Weighted clusters for the transverse-field Ising ferromagnet on the bilayer J₁–J₂ honeycomb lattice, J = (−1, −0.2, −0.5), h = 5

Spins 1/2 with Pauli matrices X, Y, Z sit on the infinite bilayer J₁–J₂ honeycomb lattice. Its 2D cell has four sites (A1 to A4), and A2(−1,0) is A2 shifted by (−1,0) cells. Each cell's 20 bonds form three symmetry classes:
class 1, J₁ = −1: A1–A2, A1–A2(−1,0), A1–A2(0,−1), A3–A4, A3–A4(1,0), A3–A4(0,1) (in a layer, making separate nets)
class 2, J₂ = −0.2: A1–A1(1,0), A1–A1(0,1), A1–A1(1,−1), A2–A2(1,0), A2–A2(0,1), A2–A2(1,−1), A3–A3(1,0), A3–A3(0,1), A3–A3(1,−1), A4–A4(1,0), A4–A4(0,1), A4–A4(1,−1) (in a layer, making separate nets)
class 3, J₃ = −0.5: A1–A4, A2–A3 (rungs, making dimers)
H = Σ J ZᵢZⱼ − h Σ Xᵢ counts each bond once, with h = 5. Bound the ground-state energy per site, e.

Bounds are rounded outwards (lower ones down, upper ones up). Gaps and percentages come from the printed numbers.

Let z₁, z₂, z₃ be the means of ⟨ZZ⟩ over each class and x that of ⟨X⟩ over the sites. Then e = −1.5 z₁ − 0.6 z₂ − 0.25 z₃ − 5x. A site's X term anticommutes with its half of its bonds, of norm 2.35. Their squares add, so e ≥ −√(5² + 2.35²) ≥ −5.5248.

Any state bounds e from above. These repeat a unit along the given cell vectors, perhaps with commuting or disjoint gates on top, so that interval arithmetic can evaluate them on the infinite lattice.
optimized unit | repeated by | e ≤
four unentangled spins | (1,0) (0,1) | −5 + 10⁻⁶
four spins with 20 commuting gates exp(−iθSᶻSᶻ), one a bond, in local axes | (1,0) (0,1) | −5.0966
one 16-site cluster | (2,0) (0,2) | −5.0639
one 16-site cluster joined by four 4-site gates | (2,0) (0,2) | −5.0978

For Anderson's cluster bound, spread one cell's total couplings, −6 for z₁, −2.4 for z₂, −1 for z₃ and −20 for x, over the matching terms in a cluster, to make an operator W. Averaged over its symmetry copies, ⟨W⟩ = 4e in the ground state, so e ≥ λ/4 for its lowest eigenvalue λ. The weights can be tuned, and other terms added with weights that cancel over equivalent places, since neither changes that average. These are five of 37 clusters tried with tuned weights, each the best trade-off of bound and simplicity in its size range, except III, picked as a weaker contrast:
I, a triangle with three of its 17 neighbours: A1, A2, A1(1,0), A3, A2(0,−1), A2(1,−1)
II, a class-1 bond with six of its 14 neighbours: A1, A2, A3, A4, A1(1,0), A1(0,1), A2(−1,0), A2(0,−1)
III, a class-3 bond with six of its 18 neighbours: A1, A4, A2, A3, A2(−1,0), A2(0,−1), A3(−1,0), A3(0,−1)
IV, A1 with its ten neighbours: A1, A4, A2, A2(−1,0), A2(0,−1), A1(1,0), A1(−1,0), A1(0,1), A1(0,−1), A1(1,−1), A1(−1,1)
V, A1 with its ten neighbours and one further site: A1, A2, A2(−1,0), A2(0,−1), A1(−1,0), A1(0,−1), A2(−1,−1), A1(1,−1), A1(−1,1), A1(1,0), A1(0,1), A4

The table has certified lower bounds on e, with the number of free weights in brackets. The gap is from a row's best bound to the best trial state's energy, relative to that energy's magnitude, 5.0978.
cluster | sites | bonds by class | equal weights | tuned weights | added pair terms | added three-site terms | gap | seconds
I | 6 | 4+4+1 | −5.2670 | −5.1920 (6) | −5.1920 (12) | −5.1920 (35) | 1.8% | 0.3
II | 8 | 6+6+2 | −5.2428 | −5.1519 (5) | −5.1490 (14) | −5.1489 (51) | 1.0% | 1
III | 8 | 6+6+4 | −5.2284 | −5.2071 (2) | −5.2071 (4) | −5.2071 (11) | 2.1% | 0.4
IV | 11 | 9+15+1 | −5.2256 | −5.1258 (7) | −5.1252 (15) | −5.1251 (69) | 0.54% | 3
V | 12 | 11+17+1 | −5.2093 | −5.1242 (21) | −5.1210 (88) | not run | 0.46% | 47
On V, tuned weights close 76% of the gap from −5.2093 and added pair terms 2.9%. The 6 sites of I beat the 8 of III by 0.0151.

Number the sites of IV from 1 to 11. Each row's terms share its weight evenly.
for | terms | equal weight | mean in a ground state of that W | tuned weight
z₁ | 1–3, 1–4, 1–5 | −2 | 0.278 | −5.2
z₁ | 3–6, 3–8, 4–7, 4–11, 5–9, 5–10 | −4 | 0.227 | −0.8
z₂ | 1–6, 1–7, 1–8, 1–9, 1–10, 1–11 | −0.96 | 0.145 | −2.8
z₂ | 3–4, 3–5, 4–5 | −0.48 | 0.156 | 0.2
z₂ | 6–8, 7–11, 9–10 | −0.48 | 0.117 | 0.1
z₂ | 6–10, 7–9, 8–11 | −0.48 | 0.080 | 0.1
z₃ | 1–2 | −1 | 0.293 | −1
x | 1 | −20/11 | 0.857 | −13.9
x | 2 | −20/11 | 0.954 | −0.5
x | 3, 4, 5 | −60/11 | 0.917 | −4.4
x | 6, 7, 8, 9, 10, 11 | −120/11 | 0.966 | −1.2
Equal weights let x be 0.857 on site 1 but 0.966 on the equivalent site 6. Tuning gives these two terms the weights −14 and −0.20, and both means become 0.960 in a mixture of the tuned W's lowest states. With these rounded weights, interval Cholesky factorization proves W ≥ −20.5034, so e ≥ −5.1259. The table's −5.1258 comes from a separate certificate, with the weights tuned to seven decimals.

The best lower bound is the table's entry for V with added pair terms, whose certificate isn't printed. So −5.1210 ≤ e ≤ −5.0978, which is 0.0978 to 0.1210 below the unentangled state's −5. Quantum Monte Carlo on 896 sites at temperature 1/10 gives an uncertified −5.0994 ± 0.0020.
uncertified mean | optimum of cluster V | best trial state | difference × coefficient in e
z₁ | 0.1503 | 0.1154 | 0.0524
z₂ | 0.0899 | 0.0364 | 0.0321
z₃ | 0.1247 | 0.0556 | 0.0173
x | 0.9621 | 0.9778 | −0.0785
The last column adds up to 0.0233, which differs from cluster V's gap of 0.0232 owing to rounding.

Retuning cluster IV, without added terms, at other values of h gives these bounds, beside its uncertified means:
h | e ≥ | z₁ | z₂ | z₃ | x
2 | −2.7822 | 0.81 | 0.80 | 0.81 | 0.44
3 | −3.3563 | 0.52 | 0.49 | 0.51 | 0.72
4 | −4.1869 | 0.25 | 0.20 | 0.23 | 0.91
6 | −6.0957 | 0.11 | 0.06 | 0.09 | 0.98
7 | −7.0776 | 0.09 | 0.04 | 0.07 | 0.99
9 | −9.0567 | 0.07 | 0.03 | 0.04 | 0.99
Used as a trial state at another h, the original ground state has energy e + (−x)(h − 5), which can't be below that row's bound. Since e ≤ −5.0978, h = 9 gives x ≤ (−9.0567 + 5.0978)/(−4) ≤ 0.990 and h = 4 gives x ≥ (−4.1869 + 5.0978)/1 ≥ 0.910.